The equation of state of the mass-imbalanced Hubbard model on the sawtooth chain

Spin-½ electrons move on an infinite one-dimensional lattice with sites A and B in each cell. Each cell's bonds, with the far end's cell offset in brackets, are of two types:
  α (base): A–A(1), with t↑ = 1, t↓ = 0.2
  β (teeth): A–B, B–A(1), with t↑ = 1.5, t↓ = 0.3
Coordination numbers are 4 for A, and 2 for B.

  H = Σ_bonds [−t↑ T↑_ij − t↓ T↓_ij] + Σ_sites U d_i,

with T↑_ij = c†_i↑ c_j↑ + h.c., T↓_ij = c†_i↓ c_j↓ + h.c., n_i = n_i↑ + n_i↓ and d_i = n_i↑ n_i↓. Here U = 4. Let e(n) be the ground-state energy per site at n electrons per site. What do bounds on it prove about the chemical potential, the charge gap at n = 1 and phase separation?

Bounds are rounded outwards (lower ones down, upper ones up), and the lines' intercepts down. Percentages come from the printed numbers.

Lower bounds come from Anderson's argument. In a symmetry-averaged state equivalent terms have equal means, so one cell of H − μ Σ n_i has the same mean as any cluster operator h with the same total coefficient for each type of term. That mean is at least the lowest level of h over all particle numbers. The coefficients are optimized on the sites A0 B0 A1 B1, and then on A0 B0 A1 B1 A2 B2 A3, there with T_ij and S_i·S_j allowed on further pairs (T_ij = Σ_σ (c†_iσ c_jσ + h.c.) and S_i the spin at i), in 3 s a point. Sites are named by position, so B1 is site B of cell 1. Upper bounds are from matrix-product states of bond dimension up to 56. The gap between the two is given relative to the energy that the upper bound gains over uncorrelated sites, filled at random so as to minimize just the on-site terms.

At n = 1, with sites numbered from 1 as listed, the coefficients on four sites, at μ = 2.06, round to
  h = −0.2 T↓_13 − 0.31 T↓_12 − 0.26 T↓_23 − 0.03 T↓_34 − T↑_13 − 0.44 T↑_12 − 1.51 T↑_23 − 1.05 T↑_34 + 0.22 d_1 + 3.78 d_3 + 3.49 d_2 + 0.51 d_4 − 0.21 n_1 − 1.85 n_3 − 1.74 n_2 − 0.32 n_4.
With 0, 1, 2, … electrons the lowest levels are about 0.00, −3.79, −5.08, −5.459, −5.463, −5.414, −5.16, −3.84, −0.24. The proved minimum gives e ≥ [−5.4634 + 2.06 × 2]/2 ≥ −0.672.

The table's other lower bounds, including all those on 7 sites, come from separate certificates that are not shown. Unless stated otherwise, what follows uses the better lower bound in each row. Each certificate holds at every density, as a line of slope μ below e(n).
n | lower bound, 4 sites | lower bound, 7 sites | upper bound | uncorrelated sites | gap | the better bound's line
1/4 | −1.041 | −0.892 | −0.855 | 0 | 4.3% | −0.286 − 2.425n
1/2 | −1.129 | −1.058 | −1.051 | 0 | 0.67% | −1.185 + 0.254n
3/4 | −1.039 | −0.931 | −0.865 | 0 | 7.6% | −1.606 + 0.9n
1 | −0.672 | −0.578 | −0.568 | 0 | 1.8% | −2.656 + 2.078n
7/6 | −0.259 | −0.145 | −0.023 | 0.667 | 18% | −3.262 + 2.671n
5/4 | −0.041 | 0.078 | 0.283 | 1.000 | 29% | −3.294 + 2.697n
3/2 | 0.939 | 0.947 | 1.369 | 2.000 | 67% | −7.675 + 5.748n
5/3 | 1.950 | 1.952 | 2.239 | 2.667 | 67% | −8.185 + 6.082n
7/4 | 2.459 | 2.461 | 2.678 | 3.000 | 67% | −8.272 + 6.133n
Exactly, e(0) = 0 and e(2) = 4.

Since e is convex, its slopes on either side of n lie between those of any chords to a lower and a higher density. The best chords give:
  n = 1/4: μ ≥ (−0.892 − 0)/0.25 ≥ −3.57 and μ ≤ (−1.051 + 0.892)/0.25 ≤ −0.63
  n = 1/2: μ ≥ (−1.058 + 0.855)/0.25 ≥ −0.82 and μ ≤ (−0.865 + 1.058)/0.25 ≤ 0.78
  n = 3/4: μ ≥ (−0.931 + 1.051)/0.25 ≥ 0.48 and μ ≤ (−0.568 + 0.931)/0.25 ≤ 1.46
  n = 1: μ ≥ (−0.578 + 0.865)/0.25 ≥ 1.14 and μ ≤ (−0.023 + 0.578)/(1/6) ≤ 3.33
  n = 7/6: μ ≥ (−0.145 + 0.568)/(1/6) ≥ 2.53 and μ ≤ (1.369 + 0.145)/(1/3) ≤ 4.55
  n = 5/4: μ ≥ (0.078 + 0.568)/0.25 ≥ 2.58 and μ ≤ (1.369 − 0.078)/0.25 ≤ 5.17
  n = 3/2: μ ≥ (0.947 + 0.568)/0.5 ≥ 3.03 and μ ≤ (4 − 0.947)/0.5 ≤ 6.11
  n = 5/3: μ ≥ (1.952 − 0.283)/(5/12) ≥ 4.00 and μ ≤ (4 − 1.952)/(1/3) ≤ 6.15
  n = 7/4: μ ≥ (2.461 − 1.369)/0.25 ≥ 4.36 and μ ≤ (4 − 2.461)/0.25 ≤ 6.16
The charge gap at n = 1, the jump of the slope, is at most 3.33 − 1.14 = 2.19. Chords cannot show that it is positive.

If two densities coexist, e is linear between them. That rules out these pairs, and any that enclose them:
  0 and 1/2: mixed with weights 1/2 and 1/2, they have energy at least −0.529, but e(1/4) ≤ −0.855;
  1/4 and 3/4: mixed with weights 1/2 and 1/2, they have energy at least −0.912, but e(1/2) ≤ −1.051;
  1/2 and 1: mixed with weights 1/2 and 1/2, they have energy at least −0.818, but e(3/4) ≤ −0.865;
  3/4 and 7/6: mixed with weights 2/5 and 3/5, they have energy at least −0.460, but e(1) ≤ −0.568;
  1 and 5/3: mixed with weights 5/8 and 3/8, they have energy at least 0.370, but e(5/4) ≤ 0.283;
  5/4 and 2: mixed with weights 4/9 and 5/9, they have energy at least 2.256, but e(5/3) ≤ 2.239.

At a given μ the density minimizes e − μn. A line a + sn and a trial value Φ of e − μn then require a + (s − μ)n ≤ Φ.
  At μ = −0.5 the state with n = 1/2 reaches −0.801, so n ≥ (−0.801 + 0.286)/(−2.425 + 0.5) ≥ 0.26 and n ≤ (−0.801 + 1.185)/(0.254 + 0.5) ≤ 0.51.
  At μ = 1 the state with n = 3/4 reaches −1.615, so n ≥ (−1.615 + 1.185)/(0.254 − 1) ≥ 0.57 and n ≤ (−1.615 + 2.656)/(2.078 − 1) ≤ 0.97.
  At μ = 2.5 the state with n = 1 reaches −3.068, so n ≥ (−3.068 + 2.656)/(2.078 − 2.5) ≥ 0.97 and n ≤ (−3.068 + 3.262)/(2.671 − 2.5) ≤ 1.14.
  At μ = 4.5 the state with n = 3/2 reaches −5.381, so n ≥ (−5.381 + 3.262)/(2.671 − 4.5) ≥ 1.15 and n ≤ (−5.381 + 8.272)/(6.133 − 4.5) ≤ 1.78.